Dicke model of 4 + 1 qubits with a diamagnetic term and a direct dipole coupling

Qubits with Pauli matrices X, Y, Z form groups of N = 4 and 1, and Σₛ sums over group s. They couple to an untruncated mode through q = a + a† and yₛ = ΣₛXᵢ/√Nₛ. In units of a's quantum,
H = a†a + 0.75Σ₁Zᵢ + 2Σ₂Zᵢ + 0.1q² + 0.6qy₁ + 0.5qy₂ + 0.5y₁y₂.
Enclose the ground energy E over all spin sectors, and ⟨q²⟩.

Bounds and percentage ranges are rounded outwards (lower ends down, upper ends up), and product states' energies are rounded up. Gaps and percentage errors come from the printed numbers.

With |A|² = A†A, a†a = |a − a†|²/4 + q²/4 − 1/2, so the commuting coordinates x = (q, y₁, y₂) have the potential xᵀKx/4, with K = [1.4, 1.2, 1; 1.2, 0, 1; 1, 1, 0]. The qubits' splittings are Δ = 1.5, 4. If each group were an oscillator (Holstein–Primakoff), the squared frequencies would be the eigenvalues of diag(1, 1.5, 4)(K + diag(0, 1.5, 4)), so z³ − 19.65z² + 49.39z − 12.84 = 0 and z ≈ 0.294, 2.61, 16.7. The unrounded roots estimate E as (Σ√z − 6.5)/2 − 5 ≈ −5.12513. A product state with ⟨X⟩ = 0, 0, and each mode in its best Gaussian state, gives E ≤ −4.9083. Ritz's method on 310 permutation-symmetric states about it gives E ≤ −5.1065, a gain of C ≈ 0.198.

From below, subtract |A|²/4 for one operator A on each mode and each qubit, as if the ground state were a Gaussian in x.
For a: A = (a − a†) + 0.993q + 0.467y₁ + 0.182y₂. Its commutator leaves (0.993 − 1)/2 = −0.0035.
For a qubit of group 1: A = −icY + 1.284(X − y₁/√4) + (0.538q + 1.147y₁ + 0.202y₂)/√4. Its own X has the weight 1.284 + (1.147 − 1.284)/4 = 1.24975, so c = 1.5/1.24975 ≈ 1.20024 makes the commutator supply 0.75Z. In the sum over the group, Σ(X − y/√N)² = N − y² and its cross terms cancel, so the group costs 4(c² + 1.284²)/4 ≤ 3.0893.
For the single qubit: A = −icY + 0.352q + 0.338y₁ + 2.021y₂, with c = 4/2.021. Adding 2.04²(y₂² − 1)/4 = 0 makes its cost (c² + 2.04²)/4 ≤ 2.0198.
Let W's rows be the linear forms in x that end each A. What is left of K is
K + diag(0, 1.284², 2.04²) − WᵀW = [0.000603, 0.000207, −0.000794; 0.000207, 0.000714, 0.000214; −0.000794, 0.000214, 0.003231].
That is positive semidefinite, with the nonzero pivots 6.0e-4, 6.4e-4, 0.0018, so E ≥ −0.0035 − 3.0893 − 2.0198 = −5.1126.

With more digits, and with parts of W left out:
restriction | lower bound | gap/C | time
no x in the mode's A (adiabatic) | −5.547 | 2.2 | 10 ms
W diagonal | −5.842 | 3.7 | 9 ms
no q in the qubits' A | −5.386 | 1.4 | 10 ms
no y in the mode's A | −5.198 | 0.46 | 10 ms
no restriction | −5.1113 | 0.024 | 9 ms
The oscillator estimate is too low by 6.9% to 9.5% of C.

Re-optimized squares give H + 0.05q² ≥ −5.0509 and H − 0.05q² ≥ −5.1839. Subtracting E ≤ −5.1065 and dividing shows 1.112 ≤ ⟨q²⟩ ≤ 1.548 in the ground state, where a's vacuum has 1.

With one thing changed, and C taken afresh in each row:
change | product state's ⟨X⟩ | its energy | oscillator estimate | E | gap/C
mode–qubit couplings × 0.25 | 0, 0 | −4.90839 | −4.96424 | [−4.96266, −4.96217] | 0.0091
× 0.5 | 0, 0 | −4.90839 | −4.98932 | [−4.98700, −4.98628] | 0.0092
× 0.75 | 0, 0 | −4.9083 | −5.0370 | [−5.0324, −5.0308] | 0.013
× 1.5 | 0.817, 0.502 | −5.394 | unstable | [−5.755, −5.602] | 0.74
× 2 | 0.958, 0.873 | −8.095 | unstable | [−8.361, −8.138] | 5.2
each N × 4 | 0, 0 | −19.9083 | −20.1251 | [−20.1211, −20.1191] | 0.0095
each N × 20 | 0, 0 | −99.90839 | −100.12513 | [−100.12429, −100.12380] | 0.0023